Ground-state phase diagram of the hard-core lattice gas on the checkerboard lattice

The infinite checkerboard lattice consists of the integer points (x, y) with x + y odd, with metric R² = x² + y². Only symmetries that also keep the grid of points with x and y both even count. Each site has an occupation n = 0 or 1, and H = Σ V nᵢnⱼ − Σ μ nᵢ, counting each pair once, with couplings labelled by symmetry class. No two particles may form a pair of class 1, 2, 2′ or 3.

class | R² | example | pairs per site
1 | 2 | (1,0) to (0,1) | 2
2 | 4 | (−1,0) to (1,0) | 1
2′ | 4 | (0,1) to (2,1) | 1
3 | 8 | (−1,0) to (1,2) | 2
5 | 16 | (−3,0) to (1,0) | 1
5′ | 16 | (0,1) to (4,1) | 1

Bound the ground-state energy per site, E₀, for all real V₅, V₅′ and μ.

With spatial averages θ = ⟨n⟩ and P = ⟨nᵢnⱼ⟩, the energy per site is E = −μθ + V₅P₅ + V₅′P₅′. An inequality that holds in every state of a small cluster can be averaged over all the cluster's symmetry images. That makes it a linear constraint on these moments in any configuration, periodic or not. Below, a, b, c, … are the values on a cluster's sites, in order, and brackets give the classes of their pairs.

On the pair a (−3,0), b (1,0) [in class 5], L₁ = ⟨b(1−a)⟩ = θ − P₅ ≥ 0.
On (0,1), (4,1) [in class 5′], L₂ = ⟨b(1−a)⟩ = θ − P₅′ ≥ 0.
On the 9-site cluster a (1,−2), b (0,−1), c (2,−1), d (−1,0), e (1,0), f (3,0), g (0,1), k (2,1), l (1,2), add these lines, whose means follow the arrows:
  d + f − (a + b + c + e + g + k + l) → −5θ
  −3df → −3P₅
  al → P₅′
  ag + ak + bl + cl − (bf + cd + dk + fg) → 0, in a further class 4, with R² = 10
Over 20 allowed states the least sum is −1, so L₃ = 1 − 5θ − 3P₅ + P₅′ ≥ 0.
On the sites of L₃, add:
  a + l − (b + c + d + e + f + g + k) → −5θ
  df → P₅
  −3al → −3P₅′
  bf + cd + dk + fg − (ag + ak + bl + cl) → 0, in class 4
Over 20 allowed states the least sum is −1, so L₄ = 1 − 5θ + P₅ − 3P₅′ ≥ 0.
On a (0,−1), b (2,−1), c (−1,0), d (1,0), e (3,0), f (0,1), g (2,1), k (−1,2), l (1,2), m (3,2), add:
  c + e − (a + b + d + f + g + l) → −4θ
  −km − 3ce → −4P₅
  ak + al + bl + bm − (ae + bc + cg + ef) → 0, in class 4
Over 31 allowed states the least sum is −1, so L₅ = 1 − 4θ − 4P₅ ≥ 0.
On a (1,−2), b (0,−1), c (2,−1), d (−1,0), e (1,0), f (−2,1), g (0,1), k (2,1), l (−1,2), m (1,2), add:
  a + f − (b + c + d + e + g + l) → −4θ
  −2(am + fk) → −4P₅′
  bl + cd − (ag + ef) → 0, in class 4
  cl − af → 0, in a further class 6, with R² = 18
Over 31 allowed states the least sum is −1, so L₆ = 1 − 4θ − 4P₅′ ≥ 0.

These, with the obvious P₅ ≥ 0 and P₅′ ≥ 0, enclose a polytope with 6 vertices. As E is linear, its least value at a vertex bounds E₀ from below.

vertex | k with Lₖ = 0 | θ | P₅ | P₅′ | E
I | 1, 2 | 0 | 0 | 0 | 0
II | 1, 2, 5, 6 | 1/8 | 1/8 | 1/8 | (V₅ + V₅′ − μ)/8
III | 1, 3, 5 | 1/8 | 1/8 | 0 | (V₅ − μ)/8
IV | 2, 4, 6 | 1/8 | 0 | 1/8 | (V₅′ − μ)/8
V | 3, 4 | 1/5 | 0 | 0 | −μ/5
VI | 3, 4, 5, 6 | 1/6 | 1/12 | 1/12 | (V₅ + V₅′ − 2μ)/12

Periodic structures realize these:
I: the empty lattice.
II: particles only at (1,0), with periods (4,0), (0,4) (8-site 2×2 cell).
III: particles only where 2x + y ≡ 0 mod 8 (8-site cell).
IV: particles only where 2x + y ≡ 1 mod 8 (8-site cell).
V: particles only where 2x − y ≡ 0 mod 5 (10-site √5×√5 cell).
VI: particles only where 3x − y ≡ 1 mod 12 (12-site cell).

As all 6 are realized, the bound is always exact. A realized vertex is a ground state wherever no adjacent vertex (in brackets) is lower:
I: V₅ + V₅′ ≥ μ (II), V₅ ≥ μ (III), V₅′ ≥ μ (IV), μ ≤ 0 (V).
II: μ ≥ V₅ + V₅′ (I), V₅′ ≤ 0 (III), V₅ ≤ 0 (IV), V₅ + V₅′ + μ ≤ 0 (VI).
III: μ ≥ V₅ (I), V₅′ ≥ 0 (II), 5V₅ + 3μ ≤ 0 (V), 2V₅′ ≥ V₅ + μ (VI).
IV: μ ≥ V₅′ (I), V₅ ≥ 0 (II), 5V₅′ + 3μ ≤ 0 (V), 2V₅ ≥ V₅′ + μ (VI).
V: μ ≥ 0 (I), 5V₅ + 3μ ≥ 0 (III), 5V₅′ + 3μ ≥ 0 (IV), 5V₅ + 5V₅′ + 2μ ≥ 0 (VI).
VI: V₅ + V₅′ + μ ≥ 0 (II), V₅ + μ ≥ 2V₅′ (III), V₅′ + μ ≥ 2V₅ (IV), 5V₅ + 5V₅′ + 2μ ≤ 0 (V).

The last table starts from the box in which each moment has its own range, and admits the Lₖ by cluster size. It counts the region's vertices and those that a structure realizes. The searches whose results were kept took 0.3 s, with candidate clusters and inequalities already listed.

inequalities | vertices | realized | relative volume
none | 8 | 1 | 886
up to 2 sites | 5 | 1 | 295
up to 9 sites | 5 | 4 | 1.05
up to 10 sites | 6 | 6 | 1.00